Casimir inequalities for a spin-1 Heisenberg strip with three sites and six squares per cell

Each cell n ∈ ℤ has spins aₙ, bₙ and cₙ of length 1 (ħ = 1), and

H = Σₙ [2 (aₙ·bₙ + aₙ·aₙ₊₁ + bₙ·cₙ₊₁ + cₙ·bₙ₊₁) + 3 (aₙ·cₙ + bₙ·bₙ₊₁)].

Bound the ground-state energy per cell, e, in exact rationals by adding angular momenta.

Bounds and percentage ranges are rounded outwards (lower ends down, upper ends up), but a fraction's decimal after ≈ is rounded to the nearest. The gap and percentages come from the printed bounds.

Averaged over n, let x = ⟨aₙ·bₙ⟩, y = ⟨aₙ·cₙ⟩, z = ⟨aₙ·aₙ₊₁⟩, u = ⟨bₙ·bₙ₊₁⟩ and v = ⟨bₙ·cₙ₊₁ + cₙ·bₙ₊₁⟩/2, so that e = 2x + 3y + 2z + 3u + 4v. A block here is two groups of spins, with one coupling inside each and one between them. The pairs in a group of total length A add up to [A(A + 1) − Σs(s + 1)]/2, and groups of lengths A ≥ B have a scalar product in [−B(A + 1), AB]. A block's lowest level, averaged over its images under the lattice's symmetries, is a linear inequality on the means, and a linear program combines these.

Single bonds give x ≥ −2, y ≥ −2, z ≥ −2, u ≥ −2 and v ≥ −2, so e ≥ −4 − 6 − 4 − 6 − 8 = −28.

Blocks of three spins:
- b₂·(b₁ + a₂) ≥ −1×(2 + 1), so x + u ≥ −3 (the last optimum had −4).
- c₁·(a₁ + b₂) ≥ −1×(2 + 1), so y + v ≥ −3 (was −4).
- a₂·(a₁ + a₃) ≥ −1×(2 + 1), so z ≥ −3/2 (was −2).
- b₂·(b₁ + b₃) ≥ −1×(2 + 1), so u ≥ −3/2 (was −2).
- c₂·(b₁ + b₃) ≥ −1×(2 + 1), so v ≥ −3/2 (was −2).
Then e = 2(x + u) + 3(y + v) + 2z + u + v ≥ −6 − 9 − 3 − 3/2 − 3/2 = −21. An optimal point is x = −3/2, y = −3/2, z = −3/2, u = −3/2, v = −3/2.

Blocks of four spins:
- a₁·(b₁ + c₁ + a₂) ≥ −1×(3 + 1), so x + y + z ≥ −4 (was −9/2).
- b₂·(b₁ + a₂ + b₃) ≥ −1×(3 + 1), so x + 2u ≥ −4 (was −9/2).
- b₂·(b₁ + c₁ + a₂) ≥ −1×(3 + 1), so x + u + v ≥ −4 (was −9/2).
- a₂·(a₁ + c₂ + a₃) ≥ −1×(3 + 1), so y + 2z ≥ −4 (was −9/2).
- c₂·(b₁ + a₂ + b₃) ≥ −1×(3 + 1), so y + 2v ≥ −4 (was −9/2).
Then e = (1/3)(x + y + z) + (4/3)(x + 2u) + (1/3)(x + u + v) + (5/6)(y + 2z) + (11/6)(y + 2v) ≥ −4/3 − 16/3 − 4/3 − 10/3 − 22/3 = −56/3 ≈ −18.6667. An optimal point is x = −4/3, y = −4/3, z = −4/3, u = −4/3, v = −4/3.

Blocks of five spins:
- b₂·(b₁ + c₁ + b₃ + c₃) ≥ −1×(4 + 1), so u + v ≥ −5/2 (was −8/3).
Then e = (x + y + z) + (x + 2u) + (1/2)(y + 2z) + (3/2)(y + 2v) + (u + v) ≥ −4 − 4 − 2 − 6 − 5/2 = −37/2 = −18.5. An optimal point is x = −1, y = −2, z = −1, u = −3/2, v = −1. Such blocks of six gain nothing in x, y, z, u and v alone.

All two-group blocks of up to six among nine consecutive spins (ordered a₁, b₁, c₁, a₂, …), with 18 unknowns, stay at −37/2.

From above, take products of blocks in which two groups at full length are coupled to their least total spin. The projection theorem gives the moments, and a bond between blocks has their product. Periods of 1, 2 and 3 cells were searched.
- Single spins, repeated every two cells: point a₁, b₂, c₂ up and b₁, c₁, a₂ down. Then x = −1, y = −1, z = −1, u = −1 and v = −1, so e ≤ −14.
- Pairs: nothing lower was found.
- Up to four spins: nothing lower was found.

Numerically, weighted clusters of 8 spins certify e ≥ −17.464 (0.2 s for the best cluster tried), and a matrix-product state of bond dimension 32 certifies e ≤ −16.561 (2 s). The gap between the rational bounds −37/2 and −14 is 4.50, about 27% of |e| ≈ 16.561. By the numerical bounds, the rational lower bound's own error is 23 to 44% of that gap.

The matrix-product state has x = −1.118, y = −1.399, z = −1.085, u = −1.162 and v = −1.118 (uncertified). Its excess over −37/2, which includes its own error, is the sum of each inequality's slack times its multiplier:

inequality | slack | multiplier | product
x + y + z ≥ −4 | 0.398 | 1 | 0.398
x + 2u ≥ −4 | 0.558 | 1 | 0.558
y + 2z ≥ −4 | 0.431 | 1/2 | 0.216
y + 2v ≥ −4 | 0.365 | 3/2 | 0.548
u + v ≥ −5/2 | 0.220 | 1 | 0.220

These products, from the rounded means, add up to 1.940.

With coupling J on the x, z and v bonds, e = Jx + 3y + Jz + 3u + 2Jv. Other blocks then matter too:
- a₂·(a₁ + b₂ + c₂ + a₃) ≥ −1×(4 + 1), so x + y + 2z ≥ −5.
- b₂·(b₁ + c₁ + a₂ + b₃ + c₃) ≥ −1×(5 + 1), so x + 2u + 2v ≥ −6.
- b₂·(c₁ + a₂ + c₃) ≥ −1×(3 + 1), so x + 2v ≥ −4.

J | optimal x, y, z, u, v | e ≥
0 to 3 | −1, −2, −1, −3/2, −1 | −21/2 − 4J
3 to 12 | −1, −1, −3/2, −1, −3/2 | −6 − (11/2)J